Two electrons on a sphere, between two solvable couplings

Two electrons on the surface of a sphere in ℝ³ have H = −½(∇₁² + ∇₂²) + V, with V = 10/r along the chord r, for unit radius. For a radius of 10 bohr the energy is E/100 hartree. E is the lowest level of symmetry ¹D°, whose states are functions of r times (x₁y₂ − x₂y₁)(z₁ − z₂) + (x₁z₂ − x₂z₁)(y₁ − y₂).

Bounds are rounded outwards (lower ones down, upper ones up), and λ's fraction of the way between the solvable couplings is rounded down. Relative errors come from the printed numbers.

Write the state as f(r) times the free state with orbital momenta 1 and 2. On f, H = 4 + K + V, and means ⟨…⟩ have the weight r⁵(4 − r²) on [0, 2]. Here Krᵏ = ¼k(k + 8) rᵏ − k(k + 4) rᵏ⁻². With V = λ/r and ε = E − 4, f = Σcₖrᵏ needs k(k + 4)cₖ = λcₖ₋₁ + [¼(k − 2)(k + 6) − ε]cₖ₋₂, with c₀ = 1.

To end at degree 2 the series needs ε = 5, and then c₁ = (1/5)λ, c₂ = −5/12 + (1/60)λ² and c₃ = −(29/630)λ + (1/1260)λ³. The largest zero of c₃, λ² = 58, λ ≈ 7.61577, gives the nodeless ground state f ≈ 1 + 1.523r + 0.5500r².

To end at degree 3 the series needs ε = 33/4, and then c₁ = (1/5)λ, c₂ = −11/16 + (1/60)λ², c₃ = −(151/1680)λ + (1/1260)λ³ and c₄ = 143/2048 − (121/26880)λ² + (1/40320)λ⁴. The largest zero of c₄, λ² = 363/4 + √(21681/4), λ ≈ 12.8208, gives likewise f ≈ 1 + 2.564r + 2.052r² + 0.5202r³.

ε(λ) is concave, being a minimum of linear functions, and λ = 10 lies at least 0.45806 of the way from 7.61577 to 12.8208, so ε ≥ 5 + 0.45806 × 13/4 ≥ 6.488. The two exact states, used as trial states, give the tangents 5 + 2.38423 × 0.63442 ≤ 6.513 and 33/4 − 2.8208 × 0.61568 ≤ 6.514, whose slopes are their means of 1/r.

At λ = 10 itself, take ε = 6.34, the best from a scan, and stop at degree 3, working with exact coefficients and rounding only for display:
f ≈ 1 + 2r + 1.1383r² + 0.15254r³
(K + V − 6.34)f ≈ 3.016×10⁻⁵r² + 0.2914r³.
Both are positive, so Barta gives ε ≥ 6.34.
With 7.48 and degree 2:
f ≈ 1 + 2r + 1.0433r²
(K + V − 7.48)f ≈ −0.02667r − 2.587r².
Their signs differ everywhere, so the mean energy is lower and ε ≤ 7.48.

⟨Krᵏ⟩ = 0 and ⟨r⟩ = 32/21 give ⟨r²⟩ = 12/5, ⟨r³⟩ = 128/33, ⟨r⁴⟩ = 32/5, ⟨r⁵⟩ = 1536/143 and ⟨r⁶⟩ = 128/7. So Barta's unrounded f has ⟨f²⟩ ≈ 57.358, mean 6.34 + 0.1610067 and variance 0.001142. The series ends at degree 4 with one change of sign at λ ≈ 9.130, where the second level is therefore at least 12, and it rises with λ, so Temple subtracts 0.001142/(12 − 6.5010067).

Against the estimate ε ≈ 6.50082092 from 14 powers:
method | ε | relative error
chord | ≥ 6.488 | 0.20%
series of degree 3 | ≥ 6.34 | 2.5%
Temple | ≥ 6.500799 | 0.00034%
better tangent | ≤ 6.513 | 0.19%
series of degree 2 | ≤ 7.48 | 15%
mean of Barta's f | ≤ 6.50101 | 0.0029%
Hence 10.500799 ≤ E ≤ 10.50101.